4 fermions (2 up, 2 down) with Coulomb, linear and harmonic forces in 3D

In the 3D continuum (ħ = 1), 4 fermions (2 up, 2 down) have H = Σ pᵢ²/2 + Σ (−1/rᵢⱼ + rᵢⱼ + rᵢⱼ²), with 6 pairs. Bound the lowest energy E at zero total momentum.

Final and intermediate bounds are rounded outwards (lower ones down, upper ones up), with their coefficients rounded in the safe direction. Gaps come from the printed numbers.

1. Hall and Post's identity. At zero total momentum Σ pᵢ² = Σ (pᵢ − pⱼ)²/4, so H is 1/2 of a sum over pairs of h = −∇² − 2/r + 2r + 2r². Total spin at least 0 makes at least 3·4·2/8 = 3 of the 6 pairs triplets on average, and those are odd in r. Odd levels lie higher, so that least number is the worst case.

2. A Coulomb envelope. Positive powers of r are convex in 1/r, so they lie above their tangents, and −∇² − g/r ≥ −g²/(2ℓ + 2)² at angular momentum ℓ.
Touching at r = 0.6, h ≥ −∇² + 4.56 − 3.584/r ≥ 4.56 − 3.584²/4 ≥ 1.348 for even pairs.
Touching at r = 1, h ≥ −∇² + 10 − 8/r ≥ 10 − 8²/16 = 6 for odd pairs.
So E ≥ (3/2)·1.348 + (3/2)·6 ≥ 11.02.

3. Local energies. If φu > 0 and Q = r(h − ε)(φu)/φ ≥ 0, then h ≥ ε at that angular momentum, by Barta's inequality. The polynomial u is the series solution of Q = 0, cut off and rounded down.
Even pairs are lowest at ℓ = 0.
ε = 2.56, φ = exp(−1.4r − 0.56r²): Q = −ru″ − (2 − 2.8r − 2.24r²)u′ + (0.8 − 1.16r − 1.136r² + 0.7456r³)u.
Then u = 1 + 0.4r gives Q ≥ 0.28r − 0.704r² + 0.291r³ + 0.298r⁴ ≥ r(r − 0.620)²(0.6605 + 0.298r), term by term.
ε = 2.63, φ = exp(−1.8r − 0.56r²): Q = −ru″ − (2 − 3.6r − 2.24r²)u′ + (1.6 − 2.51r − 2.032r² + 0.7456r³)u.
Then u = 1 + 0.8r + 0.275r² gives Q ≥ 0.172r² − 0.3383r³ + 0.03768r⁴ + 0.2050r⁵ ≥ r²(r − 0.69)²(0.320 + 0.2050r), term by term.
ε = 2.652, φ = exp(−2.1r − 0.56r²): Q = −ru″ − (2 − 4.2r − 2.24r²)u′ + (2.2 − 3.702r − 2.704r² + 0.7456r³)u.
Then u = 1 + 1.1r + 0.556r² + 0.131r³ gives Q ≥ 0.002r + 0.0094r² + 0.1425r³ − 0.2880r⁴ + 0.06032r⁵ + 0.09767r⁶ ≥ r³(r − 0.807)²(0.2179 + 0.09767r), term by term.
Odd pairs are lowest at ℓ = 1.
ε = 7.29, φ = r·exp(−1.3r − 0.56r²): Q = −ru″ − (4 − 2.6r − 2.24r²)u′ + (3.2 − 3.38r − 0.912r² + 0.7456r³)u.
Then u = 1 + 0.8r gives Q ≥ 1.26r − 1.83r² + 0.016r³ + 0.596r⁴ ≥ r(r − 1.01)²(1.219 + 0.596r), term by term.
ε = 7.39, φ = r·exp(−1.7r − 0.56r²): Q = −ru″ − (4 − 3.4r − 2.24r²)u′ + (4.8 − 4.68r − 1.808r² + 0.7456r³)u.
Then u = 1 + 1.2r + 0.516r² gives Q ≥ 1.249r² − 1.528r³ − 0.03821r⁴ + 0.3847r⁵ ≥ r²(r − 1.19)²(0.8773 + 0.3847r), term by term.
ε = 7.43, φ = r·exp(−2r − 0.56r²): Q = −ru″ − (4 − 4r − 2.24r²)u′ + (6 − 5.83r − 2.48r² + 0.7456r³)u.
Then u = 1 + 1.5r + 0.917r² + 0.276r³ gives Q ≥ 0.005r² + 0.7556r³ − 0.9102r⁴ − 0.0007648r⁵ + 0.2057r⁶ ≥ r³(r − 1.22)²(0.5011 + 0.2057r), term by term.
The first polynomials give E ≥ (3/2)·2.56 + (3/2)·7.29 ≥ 14.77, and the last E ≥ (3/2)·2.652 + (3/2)·7.43 ≥ 15.12.

4. A trial state. Fill the unit oscillator's orbitals, labelled by Cartesian quanta: (0,0,0) (1,0,0) for both spins. The pair distribution follows from the form factors ⟨a|e^(ik·r)|b⟩, quoted without e^(−x/2), where x = k²/2. Each mode contributes the Laguerre polynomial Lₙ(y) on the diagonal, and the squared modulus (m!/n!)y^(n−m)[Lₘ^(n−m)(y)]² between m < n quanta, with y half the square of that component of k. The squared form factors between different orbitals average to x/3 for (0,0,0)(1,0,0).
Averaged over directions, the square of the diagonal form factors' sum is 16 − 16x/3 + 0.8x².
Exchange removes the sum of all squared moduli, 2 + x²/5 (each spin).
Halving the rest, Σ⟨e^(ik·rᵢⱼ)⟩ = (6 − 8x/3 + x²/5)e^(−x). By Fourier transformation, xʲe^(−x) adds to ⟨rˢ⟩ the Gaussian's value times (−s/2)(1 − s/2)…(j − 1 − s/2).
In Σ⟨1/rᵢⱼ⟩ the powers of x count as 1, 1/2, 3/4 times √(2/π), which gives (6 − 4/3 + 0.15)·√(2/π) ≥ 3.8431.
In Σ⟨rᵢⱼ⟩ the powers of x count as 1, −1/2, −1/4 times 2√(2/π), which gives (6 + 4/3 − 0.05)·2√(2/π) ≤ 11.623.
In Σ⟨rᵢⱼ²⟩ the powers of x count as 1, −1, 0 times 3, which gives (6 + 8/3)·3 = 26.
No particle can lose a quantum, so the centre of mass is in its ground state, and the relative motion has the oscillator energy 2 + 9/2 = 13/2, half of it kinetic.

5. The upper bound. Stretching that state by t gives ⟨H⟩ ≤ 13/(4t²) − 3.8431/t + 11.623t + 26t². At t = 0.5, E ≤ 17.63.

Result: 15.12 ≤ E ≤ 17.63. Relative to the trial state's kinetic energy, (13/4)/0.5² = 13.0, the gaps are 50.8% (Coulomb envelope), 22.0% (first polynomial) and 19.3% (last polynomial). The pair's numerical solution, which guided each ε, would give 15.19 (uncertified).